Weighted clusters for the spin-1/2 Heisenberg model on a partly diamond-decorated star lattice, J = (0.5, −1, 0.4)

Spins 1/2 sit on the infinite star lattice with each bond of one kind replaced by a bonded pair of sites, each joined to both its ends. Its 2D cell has twelve sites (A1 to A6, B1 to B6), and A5(−1,0) is A5 shifted by (−1,0) cells. Each cell's 21 bonds form three symmetry classes:
class 1, J₁ = 0.5: A1–A2, A1–A3, A2–A3, A4–A5(−1,0), A4–A6(−1,1), A5–A6(0,1) (original bonds, making triangles)
class 2, J₂ = −1: A1–B5, A1–B6, A2–B1, A2–B2, A3–B3, A3–B4, A4–B3, A4–B4, A5–B1, A5–B2, A6–B5, A6–B6 (making squares)
class 3, J₃ = 0.4: B1–B2, B3–B4, B5–B6 (making dimers)
H = Σ J Sᵢ·Sⱼ counts each bond once, with ħ = 1. Bound the ground-state energy per site, e.

Bounds are rounded outwards (lower ones down, upper ones up), and a tiny safety margin can shift even round values. Gaps and percentages come from the printed numbers.

Let c₁, c₂, c₃ be the means of ⟨S·S⟩ over each class. Then e = 0.25 c₁ − c₂ + 0.1 c₃. Adding angular momenta shows −c₂ ≥ −1/4 on a bond, c₃ ≥ −3/4 on a bond and 3c₁ ≥ −3/4 on a triangle (A1, A2, A3). Multiplying by 1, 0.1 and 1/12 and summing gives e ≥ −0.3875.

Any state bounds e from above. These repeat a unit along the given cell vectors, perhaps with commuting or disjoint gates on top, so that interval arithmetic can evaluate them on the infinite lattice.
optimized unit | repeated by | e ≤
twelve unentangled spins | (1,0) (0,1) | −0.2562
twelve spins with 21 commuting gates exp(−iθSᶻSᶻ), one a bond, in local axes | (1,0) (0,1) | −0.2635
one 14-site and one 10-site cluster | (1,0) (1,−2) | −0.2650
one 14-site and one 10-site cluster joined by four 4-site gates | (1,0) (1,−2) | −0.2654

For Anderson's cluster bound, spread one cell's total couplings, 3 for c₁, −12 for c₂ and 1.2 for c₃, over the matching terms in a cluster, to make an operator W. Averaged over its symmetry copies, ⟨W⟩ = 12e in the ground state, so e ≥ λ/12 for its lowest eigenvalue λ. The weights can be tuned, and other terms added with weights that cancel over equivalent places, since neither changes that average. These are six of 42 clusters tried with tuned weights, each the best trade-off of bound and simplicity in its size range, except III, picked as a weaker contrast:
I, A1 with its four neighbours and one further site: A1, B5, B6, A6, A2, A3
II, A1 with its four neighbours and three further sites: A1, A2, A3, B5, B6, A6, B1, B2
III, a class-3 bond with its two neighbours and four further sites: B1, B2, A2, A5, A1, A3, A4(1,0), A6(0,1)
IV, A1 with its four neighbours and six further sites: A1, A2, A3, B5, B6, B1, B2, B3, B4, A4, A5
V, a class-2 bond with three of its four neighbours and eight further sites: A1, B5, A6, A2, A3, A5(0,−1), A4(1,−1), B1, B3, B2, B4, A4, A5
VI, a class-3 bond with its two neighbours and twelve further sites: B1, B2, A2, A5, A1, A3, A4(1,0), A6(0,1), B3, B4, B5, B6, B3(1,0), B4(1,0), B5(0,1), B6(0,1)

The table has certified lower bounds on e, with the number of free weights in brackets. The gap is from a row's best bound to the best trial state's energy, relative to that energy's magnitude, 0.2654.
cluster | sites | bonds by class | equal weights | tuned weights | added pair terms | added four-site terms | gap | seconds
I | 6 | 3+4+1 | −0.2876 | −0.2790 (2) | none free | none free | 5.1% | <0.1
II | 8 | 3+6+2 | −0.2789 | −0.2778 (5) | −0.2769 (9) | −0.2763 (43) | 4.1% | 0.3
III | 8 | 6+4+1 | −0.2876 | −0.2790 (1) | none free | none free | 5.1% | 0.5
IV | 11 | 3+10+3 | −0.2769 | −0.2758 (4) | −0.2758 (10) | −0.2758 (138) | 3.9% | 1
V | 13 | 6+10+2 | −0.2815 | −0.2751 (8) | −0.2748 (27) | not run | 3.5% | 4
VI | 16 | 6+12+5 | −0.2753 | −0.2735 (3) | −0.2731 (7) | not run | 2.9% | 16
On VI, tuned weights close 18% of the gap from −0.2753 and added pair terms 4.0%.

Number the sites of V from 1 to 13. Each row's terms share its weight evenly.
for | terms | equal weight | mean in a ground state of that W | tuned weight
c₁ | 1–4, 1–5 | 1 | −0.216 | 1.743
c₁ | 3–6, 3–7 | 1 | 0.000 | 0.309
c₁ | 4–5 | 0.5 | −0.205 | 0.854
c₁ | 6–7 | 0.5 | −0.750 | 0.094
c₂ | 1–2 | −1.2 | 0.247 | −2.941
c₂ | 2–3 | −1.2 | 0.250 | −1.729
c₂ | 4–8, 5–9 | −2.4 | 0.247 | −3.179
c₂ | 4–10, 5–11 | −2.4 | 0.247 | −3.178
c₂ | 8–13, 9–12 | −2.4 | 0.250 | −0.485
c₂ | 10–13, 11–12 | −2.4 | 0.250 | −0.488
c₃ | 8–10, 9–11 | 1.2 | 0.250 | 1.2
Equal weights let c₁ be −0.750 on 6–7 but 0.000 on the equivalent 3–6. Tuning gives these two terms the weights 0.094 and 0.15, and both means become −0.214 in a mixture of the tuned W's lowest states. For total Sᶻ = 1/2, 3/2, 5/2, 7/2, 9/2, W's lowest levels are −3.3008, −3.3008, −3.2730, −3.1891, −2.9456, and no other sector goes below the least of them. With these rounded weights, interval Cholesky factorization proves W ≥ −3.3008, so e ≥ −0.2751.

That optimum still tells apart operators that the lattice makes equivalent. Added terms equalize the set below, the best of up to four tried, using four of the 19 further free weights.
added terms | mean beforehand | weight
S·S on 2–12, 2–13 | −0.159 | 0.0061
S·S on 3–8, 3–9 | −0.166 | 0.0442
S·S on 3–10, 3–11 | −0.166 | 0.0406
S·S on 8–12, 9–13 | −0.185 | −0.0436
S·S on 10–12, 11–13 | −0.185 | −0.0473
The eleven earlier weights are now 1.7279, 0.3363, 0.8333, 0.1025, −2.8238, −1.6456, −3.204, −3.1723, −0.6094, −0.5449, 1.2. With this rounding, W ≥ −3.2991, so e ≥ −0.2750, a gain of 0.0001. The table's −0.2748 comes from a separate certificate, with all 27 free weights tuned to seven decimals.

The best lower bound is the table's entry for VI with added pair terms, whose certificate isn't printed. So −0.2731 ≤ e ≤ −0.2654, which is 0.0092 to 0.0169 below the unentangled state's −0.2562. Diagonalizing 12 sites with periods (1,0) (0,1) gives an uncertified −0.2757, which the lower bound rules out for the infinite lattice.
uncertified mean | optimum of cluster VI | best trial state | difference × coefficient in e
c₁ | −0.2062 | −0.1881 | 0.0045
c₂ | 0.2465 | 0.2434 | 0.0031
c₃ | 0.2500 | 0.2500 | 0.0000
The last column adds up to 0.0076, which differs from cluster VI's gap of 0.0077 owing to rounding.

Retuning cluster V, without added terms, at other values of J₁ gives these bounds, beside its uncertified means:
J₁ | e ≥ | c₁ | c₂ | c₃
−0.1 | −0.2376 | 0.25 | 0.25 | 0.25
0.1 | −0.2343 | −0.19 | 0.25 | 0.25
0.3 | −0.2541 | −0.20 | 0.25 | 0.25
0.7 | −0.2969 | −0.22 | 0.24 | 0.25
0.9 | −0.3192 | −0.23 | 0.24 | 0.25
1.3 | −0.3652 | −0.23 | 0.24 | 0.25
Used as a trial state at another J₁, the original ground state has energy e + (0.5 c₁)(J₁ − 0.5), which can't be below that row's bound. Since e ≤ −0.2654, J₁ = 1.3 gives c₁ ≥ (−0.3652 + 0.2654)/0.4 ≥ −0.250 and J₁ = 0.1 gives c₁ ≤ (−0.2343 + 0.2654)/(−0.2) ≤ −0.155.